Solvable potentials from below for a quartic single well

(a) A particle on the line has H = −d²/dx² + V with V = x⁴ + x³/2 − x (ħ²/2m = 1). E₀ < E₁ < … are its levels. Bound the first levels from below, each by its own solvable potential, and enclose the spacing E₁ − E₀.
(b) As in (a), with V = x⁴ + x³/2 − 9x.

Bounds are rounded outwards (lower ones down, upper ones up). Percentages and bounds on E₁ − E₀ come from the rounded numbers as printed.

(a) By the min–max principle, V ≥ V₀ + C everywhere puts each level at least C above the matching level of V₀. The best V₀ can differ for each n.

Level n = 0. The harmonic potential V₀ = x² − 2x/3 has levels eₙ = (2n + 1) − 1/9. Since
  V − V₀ + 1/3 = x⁴ + x³/2 − x² − x/3 + 1/3 = (x² + x/4 − 11/20)² + (3/80)(x − 7/9)² + 11/1350 ≥ 0
min–max gives E₀ ≥ 8/9 − 1/3 = 5/9.

Level n = 1. The harmonic potential V₀ = 9x²/4 − 3x/8 has levels eₙ = (3/2)(2n + 1) − 1/64. Since
  V − V₀ + 7/5 = x⁴ + x³/2 − 9x²/4 − 5x/8 + 7/5 = (x² + x/4 − 7/6)² + (1/48)(x − 1)² + 13/720 ≥ 0
min–max gives E₁ ≥ 287/64 − 7/5 = 987/320.

Level n = 2. The harmonic potential V₀ = 25x²/9 − 5x/27 has levels eₙ = (5/3)(2n + 1) − 1/324. Since
  V − V₀ + 13/6 = x⁴ + x³/2 − 25x²/9 − 22x/27 + 13/6 = (x + 4/3)²[(x − 13/12)² + 41/6768] + (2/47)(x − 23/18)² ≥ 0
min–max gives E₂ ≥ 2699/324 − 13/6 = 1997/324.

Upper bounds. The eigenvalues of H on any two-dimensional subspace, its Ritz values, lie above E₀ and E₁ in turn. Take φ = e^(−5x²/6) and the orthogonal χ = xφ. Matrix elements are taken as (g, Hh) = ∫(g′h′ + Vgh). Averaging over the normalized φ², x is Gaussian with mean 0 and variance 3/10, so ⟨x⟩ = 0, ⟨x²⟩ = 3/10, ⟨x³⟩ = 0, ⟨x⁴⟩ = 27/100, ⟨x⁵⟩ = 0 and ⟨x⁶⟩ = 81/200. Then
  (φ, Hφ) = ⟨x⁴ + x³/2 + 25x²/9 − x⟩ = 27/100 + 5/6 = 331/300
  (φ, Hχ) = ⟨x⁵ + x⁴/2 + 25x³/9 − x² − 5x/3⟩ = 27/200 − 3/10 = −33/200
  (χ, Hχ) = ⟨x⁶ + x⁵/2 + 25x⁴/9 − x³ − 10x²/3 + 1⟩ = 81/200 + 3/4 − 1 + 1 = 231/200
  ‖χ‖² = ⟨x²⟩ = 3/10
The Ritz values solve (E − 331/300)(E − 77/20) = 363/4000, so E₀ ≤ 743/300 − √((103/75)² + 363/4000) < 1.08 and E₁ ≤ 743/300 + √((103/75)² + 363/4000) < 3.89.

So 0.55 ≤ E₀ ≤ 1.08 and 3.08 ≤ E₁ ≤ 3.89, which gives 2.00 ≤ E₁ − E₀ ≤ 3.34. Numerically (not certified) the levels are 1.020, 3.824 and 7.443, so the lower bounds 0.55, 3.08 and 6.16 miss by 17%, 27% and 46% of the first spacing.

(b) Level n = 0. The harmonic potential V₀ = 4x² − 8x has levels eₙ = 2(2n + 1) − 4. Since
  V − V₀ + 17/4 = x⁴ + x³/2 − 4x² − x + 17/4 = (x² + x/4 − 41/20)² + (3/80)(x + 1/3)² + 13/300 ≥ 0
min–max gives E₀ ≥ −2 − 17/4 = −25/4.

Level n = 1. With the same comparison to V₀ = 4x² − 8x, min–max gives E₁ ≥ 2 − 17/4 = −9/4.

Level n = 2. With the same comparison to V₀ = 4x² − 8x, min–max gives E₂ ≥ 6 − 17/4 = 7/4.

Upper bounds. Take φ = e^(−3(x − 1)²/2) and the orthogonal χ = (x − 1)φ. Averaging over the normalized φ², x is Gaussian with mean 1 and variance 1/6, so ⟨x⟩ = 1, ⟨x²⟩ = 7/6, ⟨x³⟩ = 3/2, ⟨x⁴⟩ = 25/12, ⟨x⁵⟩ = 37/12 and ⟨x⁶⟩ = 347/72. Then
  (φ, Hφ) = ⟨x⁴ + x³/2 + 9x² − 27x + 9⟩ = 25/12 + 3/4 + 21/2 − 27 + 9 = −14/3
  (φ, Hχ) = ⟨x⁵ − x⁴/2 + 17x³/2 − 36x² + 33x − 6⟩ = 37/12 − 25/24 + 51/4 − 42 + 33 − 6 = −5/24
  (χ, Hχ) = ⟨x⁶ − 3x⁵/2 + 9x⁴ − 89x³/2 + 66x² − 33x + 4⟩ = 347/72 − 37/8 + 75/4 − 267/4 + 77 − 33 + 4 = 7/36
  ‖χ‖² = ⟨x² − 2x + 1⟩ = 7/6 − 2 + 1 = 1/6
The Ritz values solve (E + 14/3)(E − 7/6) = 25/96, so E₀ ≤ −7/4 − √((35/12)² + 25/96) = −7/4 − 5√202/24 < −4.7 and E₁ ≤ −7/4 + √((35/12)² + 25/96) = 5√202/24 − 7/4 < 1.3.

So −6.3 ≤ E₀ ≤ −4.7 and −2.3 ≤ E₁ ≤ 1.3, which gives 2.4 ≤ E₁ − E₀ ≤ 7.6. Numerically (not certified) the levels are −4.74, 1.01 and 6.16, so the lower bounds −6.3, −2.3 and 1.7 miss by 27%, 58% and 78% of the first spacing.